Anisotropic Rabi model: lowest level of a sector

A doublet (σz = ±1, σ₊ = σ₋† = |↑⟩⟨↓|) couples to an untruncated oscillator a. In units of a's quantum,
H = a†a + 2.5σz + 0.4(aσ₊ + a†σ₋) + (a†σ₊ + aσ₋).
Enclose the lowest energy E among the states that H connects to |0,↓⟩ (no quanta).

Bounds are rounded outwards (lower ones down, upper ones up). Gaps, misses and percentage errors come from the printed numbers.

aσ₊ annihilates |0,↓⟩, and a†σ₊ and a†σ₋ alternately generate |0,↓⟩, |1,↑⟩, |2,↓⟩, |3,↑⟩, |4,↓⟩, …. In this chain d(n) = ⟨n|H|n⟩ and β(n) = ⟨n−1|H|n⟩², counting sites from 0.
|2j,↓⟩: d(2j) = 2j − 2.5, β(2j) = 0.16(2j).
|2j+1,↑⟩: d(2j+1) = (2j+1) + 2.5 = 2j + 3.5, β(2j+1) = 2j+1.
Thus d = −2.5, 3.5, −0.5, 5.5, 1.5, 7.5, 3.5, 9.5, … and β = 0, 1, 0.32, 3, 0.64, 5, 0.96, 7, ….

For any weight q > 0, a link can lower the energy by at most qψ(n)² + (β/q)ψ(n−1)², by a completed square. So H ≥ diag R, with R(n) = d(n) − q(n) − β(n+1)/q(n+1) and q(0) = 0. The weights q(2j) = 2j and q(2j+1) = 2j+1 give
R(2j) = 2j − 2.5 − 2j − 1 = −3.5,
R(2j+1) = 2j + 3.5 − (2j+1) − 0.16 = 2.34.
So R = −3.5, 2.34, −3.5, 2.34, −3.5, … and E ≥ R(0) = −3.5.

Now keep sites 0 to 3 exact. For the tail, q(2j) = 0.4(2j) and q(2j+1) = 0.8(2j+1) give
R(2j) = 2j − 2.5 − 0.4(2j) − 1.25 = 1.2j − 3.75,
R(2j+1) = 2j + 3.5 − 0.8(2j+1) − 0.4 = 0.4j + 2.3.
Beyond site 3, R(n) ≥ R(4) = −1.35 ≥ x = −2.6672, so there the pivots of H − x, eliminated inwards by p(n) = d(n) − x − β(n+1)/p(n+1), are at least q(n). From q(4) = 1.6, rounding down:
p(3): 8.1672 − 0.64/1.6 → 7.7672
p(2): 2.1672 − 3/7.7672 → 1.7809
p(1): 6.1672 − 0.32/1.7809 → 5.9875
p(0): 0.1672 − 1/5.9875 → 0.0001
All are positive, so E ≥ −2.6672. The state ψ = (100, −17, 5, −1) has Σψ² = 10315 and Σdψ² = −25000 + 1011.5 − 12.5 + 5.5 = −23995.5, and the links subtract 2(1700√1 + 85√0.32 + 5√3) ≥ 3513.4, so ⟨H⟩ ≤ (−23995.5 − 3513.4)/10315 ≤ −2.6668.

The coupling lowers the level by S = d(0) − E ≈ 0.167. Each row is a separate certificate, whose pivots keep more digits than the worked ones.
last site kept | lower (pivots) | upper (chain cut there) | gap/S | time
1 | −2.674 | −2.662 | 0.072 | 5 ms
2 | −2.6717 | −2.6661 | 0.034 | 4 ms
3 | −2.667020 | −2.666968 | 3.1e-4 | 3 ms
4 | −2.6669958 | −2.6669873 | 5.1e-5 | 3 ms
5 | −2.66699008 | −2.66698995 | 7.8e-7 | 3 ms
6 | −2.666990015 | −2.666990002 | 7.8e-8 | 3 ms

The bound −3.5 misses by 499% of S, of which 19% is ⟨R⟩ − R(0) and 81% the dropped squares. Uncertified, ⟨a†a⟩ ≈ 0.0329 and ⟨σz⟩ ≈ −0.946.

Second-order perturbation theory about site 0 gives −2.5 − 1/6 ≈ −2.666667, which is too high by 0.19% of S. Fourth order adds (1/6²)(1/6 − 0.32/2) ≈ 0.000185, and the sum, −2.666482, is too high by 0.30% of S. Without the odd links (rotating-wave approximation) the lowest level is the unpaired |0,↓⟩, at −2.5, which is too high by 100% of S.

With the couplings scaled by λ, new round weights, and the miss and S taken from each row's upper bound:
λ | bound from the least R | E | its miss/S
0.25 | −2.5625 | [−2.5105, −2.5104] | 501%
0.5 | −2.7500 | [−2.5417, −2.5416] | 501%
1.5 | −4.750 | [−2.881, −2.880] | 492%
2 | −6.500 | [−3.213, −3.212] | 462%
3 | −11.50 | [−4.91, −4.90] | 275%